Entropy of the five-colouring problem on the simple cubic lattice

The infinite simple cubic lattice has a site at each integer (x,y,z). Bonds join sites that differ by (1,0,0), (0,1,0) or (0,0,1). Each site has one of the colours a, b, c, d, e, and δᵢⱼ is 1 for equal colours and 0 otherwise. The Boltzmann weight has a factor (1 − δᵢⱼ) for each bond. Z sums these weights on a box of N sites with free boundaries. Bound p = lim (ln Z)/N, the entropy per site.

Bounds are rounded outwards (lower ones down, upper ones up). Gaps and percentages come from the printed numbers, unless stated otherwise.

Label sublattices by x + y + z mod 2, and give the states a, b, c, d, e independent probabilities (1/2, 1/2, 0, 0, 0) on sublattice 0; (0, 0, 1/3, 1/3, 1/3) on sublattice 1, which breaks no exclusion. No state has an entropy above p, so p ≥ 0.8958.

Order the sites by z, then y, then x, and write the weight as a product of one factor W per site, which depends on that site and on a few earlier ones, its shield. Summing over the last site turns its W into a number R(shield), and so on backwards, so each site multiplies Z by between min R and max R. Moving a positive factor from some sites in one W to their translates in another leaves p unchanged, and can make R more even. Site 0 is the origin, and its shield is the first k of 1, 2, … = (−1,0,0), (0,−1,0), (0,0,−1), (1,−1,0), (0,1,−1), (1,0,−1), (1,1,−1), (2,−1,0), (0,2,−1), (−1,1,−1). Shield states are listed up to permuting the colours. States that break an exclusion within the shield cannot occur, and are left out.

With nothing moved, only the sites that interact with site 0 matter.
W = (1 − δ₀₁)(1 − δ₀₂)(1 − δ₀₃), so R(aaa) = 4, R(aab) = R(aba) = R(abb) = 3, R(abc) = 2.
Hence 2 ≤ e^p ≤ 4, and 0.693 ≤ p ≤ 1.387.

At k = 4, move factors from 1,2 to 0,4.
With the exclusion already obeyed on 2–4, W = (1 − δ₀₁)(1 − δ₀₂)(1 − δ₀₃) · (4/3)^(δ₀₄ − δ₁₂), so R(aaab) = 13/4, R(aabb) = 9/4, R(aabc) = 5/2, R(abaa) = R(abba) = 3, R(abac) = R(abbc) = 4/3 + 2 = 10/3, R(abca) = R(abcc) = 2, R(abcd) = 7/3.
Hence 2 ≤ e^p ≤ 10/3, and 0.693 ≤ p ≤ 1.204.

Next, arbitrary moved factors are optimized for each side separately, the lower one by a local search. The upper bound is then the Markov entropy decomposition, which replaces the entropy per site by that of a site given its shield. Gaps are relative to Δ ≈ 0.989, the midpoint of the best bounds.
k | shield states | p ≥ | p ≤ | gap/Δ | time
3 | 5 | 0.693 | 1.387 | 70% | 0.07 s
4 | 10 | 0.693 | 1.195 | 51% | 0.07 s
5 | 27 | 0.693 | 1.195 | 51% | 0.08 s
6 | 86 | 0.693 | 1.082 | 39% | 0.09 s
7 | 245 | 0.693 | 1.082 | 39% | 0.1 s
8 | 922 | 0.693 | 1.082 | 39% | 0.3 s
9 | 3,576 | 0.766 | 1.082 | 32% | 1 s
10 | 14,084 | 0.844 | 1.082 | 24% | 6 s

Adding (1,−1,0) at k = 4 divides the gap by 1.4, while adding (1,1,−1) at k = 7 doesn't change it to the digits shown. No lower bound in the table beats the product state's, so the result is 0.8958 ≤ p ≤ 1.082. The Bethe approximation, 0.9794, is not excluded by the bounds. At k = 7, the upper bound is 1.387 with nothing moved, no better with one-site factors, 1.109 with pairs and 1.082 with triples, as with all factors. Leaving one site that doesn't interact with site 0 out of the k = 7 shield raises the unrounded upper bound by these shares of Δ: (1,−1,0) 11%, (0,1,−1) 11%, (1,0,−1) 11%, (1,1,−1) under 0.001%.